Ground state of a quantum graph with one independent loop and five Dirichlet ends

The wires are AB, AK, BC, BD, BE, EF, EH, FG, GI, HK, IJ, KL, KM, AO, FO, GO, HO, IO of length 1. On each, the Hamiltonian is −d²/dx². At an end marked O, ψ = 0. At the vertices A to M, ψ is continuous and its outgoing slopes add up to zero. Bound the lowest level λ₁.

Bounds are rounded outwards (lower ones down, upper ones up), and the tabulated energies are rounded up. Gaps come from the printed bounds.

The total length is 18, and cutting BC, BD, IJ, KL or KM would isolate a part from O, so rearrangement onto an interval with one free end gives λ₁ ≥ π²/1296 ≥ 0.00761.

The torsion function w solves −w″ = 1. Its vertex values, named after the vertices, obey Σ(own − neighbour's)/ℓ = Σℓ/2, summed over a vertex's wires, of lengths ℓ:

6A − 2B − 2K = 3
−A + 4B − C − D − E = 2
−2B + 2C = 1
−2B + 2D = 1
−2B + 6E − 2F − 2H = 3
−2E + 6F − 2G = 3
−2F + 6G − 2I = 3
−2E + 6H − 2K = 3
−2G + 6I − 2J = 3
−2I + 2J = 1
−A − H + 4K − L − M = 2
−2K + 2L = 1
−2K + 2M = 1

So (A, B, C, D, E, F, G, H, I, J, K, L, M) = (1607, 2213, 2393, 2393, 1739, 1015, 766, 1449, 743, 923, 2068, 2248, 2248)/360.

wire | ℓ | w, with x from the first end | maximum | ∫w | ∫w²
AB | 1 | 1607/360 + 131x/60 − x²/2 | 6.147 at B | 97/18 | 29.28
AK | 1 | 1607/360 + 641x/360 − x²/2 | 5.744 at K | 83/16 | 27.05
BC | 1 | 2213/360 + x − x²/2 | 6.647 at C | 6.481 | 42.02
BD | 1 | 2213/360 + x − x²/2 | 6.647 at D | 6.481 | 42.02
BE | 1 | 2213/360 − 49x/60 − x²/2 | 6.147 at B | 5.572 | 31.20
EF | 1 | 1739/360 − 68x/45 − x²/2 | 4.831 at E | 3.908 | 15.61
EH | 1 | 1739/360 − 11x/36 − x²/2 | 4.831 at E | 203/45 | 20.41
FG | 1 | 203/72 − 23x/120 − x²/2 | 2.819 at F | 2.557 | 6.58
GI | 1 | 383/180 + 157x/360 − x²/2 | 2.223 at x = 157/360 | 2.179 | 4.75
HK | 1 | 161/40 + 799x/360 − x²/2 | 5.744 at K | 4.968 | 24.93
IJ | 1 | 743/360 + x − x²/2 | 2.564 at J | 2.397 | 5.77
KL | 1 | 517/90 + x − x²/2 | 281/45 at L | 6.078 | 36.96
KM | 1 | 517/90 + x − x²/2 | 281/45 at M | 6.078 | 36.96
AO | 1 | 1607/360 − 1427x/360 − x²/2 | 4.464 at A | 2.315 | 7.02
FO | 1 | 203/72 − 167x/72 − x²/2 | 2.819 at F | 1.493 | 2.89
GO | 1 | 383/180 − 293x/180 − x²/2 | 2.128 at G | 1.147 | 1.69
HO | 1 | 161/40 − 141x/40 − x²/2 | 161/40 at H | 2.096 | 5.74
IO | 1 | 743/360 − 563x/360 − x²/2 | 2.064 at I | 1.115 | 1.60

For a positive function, the least value of −w″/w is a lower bound (Barta), so λ₁ ≥ 1/max w ≥ 0.1504. As a trial state, w gives λ₁ ≤ ∫w/∫w² ≈ 69.95/342.5, at most 0.2043.

Grounding one more vertex (ψ = 0 there) gives a lowest level of at most λ₂. The new torsion function peaks at 3.504 for A, 3.950 for B, 5.034 for C, 5.034 for D, 80/19 for E, 28/5 for F, 272/43 for G, 85/18 for H, 6.527 for I, 6.590 for J, 4.405 for K, 5.485 for L and 5.485 for M. With A grounded it has B = 670/223, C = 1563/446, D = 1563/446, E = 671/223, F = 945/446, G = 412/223, H = 536/223, I = 429/223, J = 1081/446, K = 1205/446, L = 714/223, M = 714/223 and peaks at C and at D, so Barta gives λ₂ ≥ 0.285.

With more digits, the energy of w is 69.953/342.49 ≈ 0.20425, and its variance is 18/342.49 − 0.20425² ≈ 0.01084. Temple's bound is 0.20425 − 0.01084/(0.285 − 0.20425), so λ₁ ≥ 0.0700, no better than Barta's 0.1504. Each further step solves −v″ = w and replaces w by v. The table gives its energy and variance, and Temple's bound both with λ₂ ≥ 0.285 and with λ₂ ≥ 0.517, which an exact count of levels proves.

step | upper | variance | lower, with 0.285 | with 0.517 | smaller gap/upper | time so far
1 | 0.20426 | 0.01084 | 0.0700 | 0.1695 | 17% | <1 ms
2 | 0.19292 | 0.000478 | 0.1877 | 0.1914 | 0.79% | 4 ms
3 | 0.191968 | 4.2×10⁻⁵ | 0.19151 | 0.19183 | 0.072% | 7 ms
4 | 0.1918816 | 3.8×10⁻⁶ | 0.191840 | 0.191869 | 0.0066% | 10 ms